10 repelling beads joined by 12 springs

Classical beads a to j move in three dimensions. Each of the springs ab, ag, bc, bd, be, de, dh, dj, ef, ei, fg, gh has the energy r²/2, and each of the 45 pairs of beads adds 1/r³, r being their distance. Springs can cross. Enclose the lowest energy E₀.

Bounds are rounded outwards (lower ones down, upper ones up), the best c down, and energies in other dimensions up. Gaps come from the printed bounds.

For any w > 0, 1/r³ ≥ m(w) − wr²/2 with m = (5/2)(w/3)^(3/5), and equality at w = 3/r⁵. Giving each pair a weight w leaves Σ m(w) plus a quadratic form in the positions, with the matrix Ω = L − L(w), where L is the springs' graph Laplacian and L(w) that of the weights. So Ω ⪰ 0 proves E₀ ≥ Σ m(w).

Equal weights. The degrees are 2, 4, 1, 4, 4, 2, 3, 2, 1, 1, and det(λ − L) = λ(λ³ − 8λ² + 15λ − 7)²(λ³ − 8λ² + 18λ − 10). Its lowest nonzero root, 0.71486, must cover the eigenvalue 10w of L(w), so w = 0.07148 (rounded down) and E₀ ≥ 11.95.

Paths. There are 12, 21, 12 pairs at graph distances D = 1, 2, 3. Try w = c/D⁵. By Cauchy–Schwarz a pair's r² is at most D times the sum of r² along a shortest path, so it loads each spring there by c/D⁴, shared equally among such paths. The loads, divided by c, are
ab bd be de dh ef: 1 + 4/16 + 3/81 = 1.287
bc dj ei: 1 + 3/16 + 5/81 = 1.2492
ag fg gh: 1 + 3/16 + 1/81 = 1.1998
Loads up to 1 keep Ω ⪰ 0, so c ≈ 0.7770. The unrounded c gives m ≈ 1.1115, 0.1389, 0.0412 and E₀ ≥ 16.74. Testing Ω directly allows c = 0.8404, for 17.55.

Free weights. E is convex in the Gram matrix of the beads, so its minimum in 9 dimensions is easy to find, and its unrounded distances give the best w, here rounded down.
pairs | D | r | w | m
ab dh ef | 1 | 1.368 | 0.626 | 0.97636
ag fg gh | 1 | 1.332 | 0.715 | 1.05743
bc dj ei | 1 | 1.327 | 0.728 | 1.06892
bd be de | 1 | 1.352 | 0.663 | 1.01059
ac fi hj | 2 | 2.222 | 0.0553 | 0.22767
ad ae bf bh df eh | 2 | 2.156 | 0.0644 | 0.24946
af ah fh | 2 | 2.053 | 0.0822 | 0.28880
bg dg eg | 2 | 2.068 | 0.0793 | 0.28264
bi bj cd ce di ej | 2 | 2.456 | 0.0335 | 0.16854
ai aj cf ch fj hi | 3 | 3.379 | 0.0068 | 0.06474
cg gi gj | 3 | 3.288 | 0.0078 | 0.07029
ci cj ij | 3 | 3.158 | 0.00955 | 0.07937
Ω has the diagonal 0.297, 1.045, 0.109, 1.045, 1.045, 0.297, 0.594, 0.297, 0.109, 0.109, and exact elimination finds only the positive pivots 0.297, 0.574, 0.03, 0.745, 0.202, 0.05, 0.02, 0.0008, 0.0006. So E₀ ≥ 18.0826. Weights of 14 digits (<0.01 s) give 18.090005, and with the best of 150 descents in 3D,
18.090005 ≤ E₀ ≤ 18.090006.

Relative to the upper bound, the gap is 34% with equal weights, 7.5% with paths, 3.0% with the best c and under 0.0001% with free weights. The relaxed optimum spans 3 dimensions (numerically), with Σx² = 9.68, 8.01, 8.01 along its principal axes. The best energies found in 1D (43.6157) and in 2D (19.9998) obey the same bound.